Lowest level of a polyomino of 18 squares with attractive walls

· · A B · ·
· · C D E ·
· F G H I ·
· J K L M N
O P Q R · ·

In the union of these 18 unit squares, a particle has the energy ∫|∇ψ|² + ∮αψ², so that ∂ψ/∂n + αψ = 0 on the boundary. Here α = −1.5 on every wall. Bound the lowest eigenvalue λ, in the continuum. How does λ respond to a change of one wall?

Bounds are rounded outwards (lower ones down, upper ones up). Gaps come from the printed bounds.

A constant ψ gives λ ≤ (−1.5×22)/18 = −11/6. Along a straight run of squares, the energy per unit probability is at least the lowest level of an interval with the same length and end coefficients.

direction | runs | length | α at the ends | level ≥
along x | AB | 2 | −1.5, −1.5 | −2.631
along x | CDE | 3 | −1.5, −1.5 | −2.344
along x | FGHI, OPQR | 4 | −1.5, −1.5 | −2.272
along x | JKLMN | 5 | −1.5, −1.5 | −2.255
along y | ACGKQ, BDHLR | 5 | −1.5, −1.5 | −2.255
along y | EIM, FJP | 3 | −1.5, −1.5 | −2.344
along y | N, O | 1 | −1.5, −1.5 | −3.922

No square's two runs are cheaper than O's, so slicing gives λ ≥ −6.194.

From above, try a piecewise bilinear ψ with these corner values:

 ·  ·  0  0  0  ·  ·
 ·  ·  0  0  0  0  ·
 ·  0  0  0  0  0  ·
 ·  0  0  0  0  0  1
17  2  0  0  0  0  1
17  4  1  0  0  ·  ·

Summed over A to R, ∫|∇ψ|² = (0 + 0 + 0 + 0 + 0 + 0 + 0 + 0 + 0 + 16 + 0 + 0 + 0 + 6 + 1186 + 52 + 4 + 0)/6 = 632/3 and ∫ψ² = (0 + 0 + 0 + 0 + 0 + 0 + 0 + 0 + 0 + 16 + 0 + 0 + 0 + 12 + 4192 + 136 + 4 + 0)/36 = 1090/9. The integral of ψ² is 1598/3 where α = −1.5. So λ ≤ −1059/218 ≤ −4.857.

Hersch's method gives each shared edge its own number p, and adds p∫ψ² over that edge to the energy on one side and −p∫ψ² on the other, which changes nothing in total. Each square then separates into intervals with these Robin coefficients at their ends (α at walls), and λ is at least the lowest square's level. The table gives each interval's two coefficients and its ground state, with rounded constants and coordinates measured within the square, and adds up the exact levels, each rounded down.

square | x ends: ground state | y ends: ground state | level ≥
A | (−1.5, 0.4): cosh(1.58(1−x) + 0.26) | (−1.3, −1.5): cosh(1.90y − 0.84) | −2.491 − 3.620 = −6.111
B | (−0.4, −1.5): cosh(1.68x − 0.24) | (−1, −1.5): cosh(1.81y − 0.62) | −2.822 − 3.272 = −6.094
C | (−1.5, 1.2): cosh(1.52(1−x) + 1.1) | (−1.9, 1.3): cosh(1.92(1−y) + 0.83) | −2.302 − 3.671 = −5.973
D | (−1.2, −1.7): cosh(1.98x − 0.70) | (−1.4, 1): cosh(1.43(1−y) + 0.87) | −3.934 − 2.042 = −5.976
E | (1.7, −1.5): sinh(1.49x + 1.4) | (−1.4, −1.5): cosh(1.94y − 0.91) | −2.221 − 3.763 = −5.984
F | (−1.5, 2): sinh(1.48(1−x) + 0.95) | (−1.5, −1.5): cosh(1.98y − 0.99) | −2.181 − 3.922 = −6.103
G | (−2, 1.1): cosh(2.02(1−x) + 0.61) | (−1.4, 1.9): sinh(1.37(1−y) + 0.91) | −4.084 − 1.881 = −5.965
H | (−1.1, −1.7): cosh(1.96x − 0.64) | (−1.5, 1.4): cosh(1.51(1−y) + 1.7) | −3.838 − 2.267 = −6.105
I | (1.7, −1.5): sinh(1.49x + 1.4) | (−1.9, 1.4): cosh(1.91(1−y) + 0.93) | −2.221 − 3.660 = −5.881
J | (−1.5, 1.9): sinh(1.48(1−x) + 1.0) | (−1.9, 1.5): cosh(1.91(1−y) + 1.1) | −2.194 − 3.649 = −5.843
K | (−1.9, 1.4): cosh(1.91(1−x) + 0.93) | (−1.5, 1.4): cosh(1.51(1−y) + 1.7) | −3.660 − 2.267 = −5.927
L | (−1.4, −2): cosh(2.22x − 0.74) | (−1.1, 1.5): sinh(1.05(1−y) + 0.87) | −4.928 − 1.112 = −6.040
M | (2, −1.9): sinh(1.90x + 1.8) | (−1.5, 1.9): sinh(1.48(1−y) + 1.0) | −3.602 − 2.194 = −5.796
N | (1.9, −1.5): sinh(1.48x + 1.0) | (−1.5, −1.5): cosh(1.98y − 0.99) | −2.194 − 3.922 = −6.116
O | (−1.5, 1.9): sinh(1.48(1−x) + 1.0) | (−1.5, −1.5): cosh(1.98y − 0.99) | −2.194 − 3.922 = −6.116
P | (−1.9, 1.9): exp(−1.9x) | (−1.5, 1.9): sinh(1.48(1−y) + 1.0) | −3.610 − 2.194 = −5.804
Q | (−1.9, 1.4): cosh(1.91(1−x) + 0.93) | (−1.5, 1.5): exp(−1.5y) | −3.660 − 2.250 = −5.910
R | (−1.4, −1.5): cosh(1.94x − 0.91) | (−1.5, 1.1): cosh(1.52(1−y) + 0.91) | −3.763 − 2.321 = −6.084

Hence λ ≥ −6.116, set by N and O. Subdividing tightens this. Each row below uses the optimal p on its grid for the lower bound, and Rayleigh–Ritz with piecewise biquadratic functions for the upper one. Graded parts grow as 1:3:5:… from both ends.

parts per side | numbers p | functions | lower | upper | gap/(−upper) | time
1 | 25 | 95 | −6.105 | −6.039 | 1.1% | 9 ms
2 equal | 122 | 333 | −6.082 | −6.061 | 0.35% | 20 ms
4 graded | 532 | 1241 | −6.0715 | −6.0664 | 0.084% | 60 ms
8 graded | 2216 | 4785 | −6.0686 | −6.0673 | 0.021% | 0.2 s
16 graded | 9040 | 18785 | −6.06775 | −6.06743 | 0.0053% | 1.1 s

With a single wall changed, the same two methods give these enclosures of λ, for seven of the 14 walls.

wall | α | lower | upper
bottom of MN | −1.5 → 0 | −6.068 | −6.067
left of FJ | −1.5 → 0 | −6.066 | −6.065
top of N | −1.5 → 0 | −6.068 | −6.067
top of E | −1.5 → 0 | −6.068 | −6.067
left of AC | −1.5 → 0 | −6.068 | −6.067
top of O | −1.5 → 0 | −6.066 | −6.065
right of N | −1.5 → 0 | −6.068 | −6.067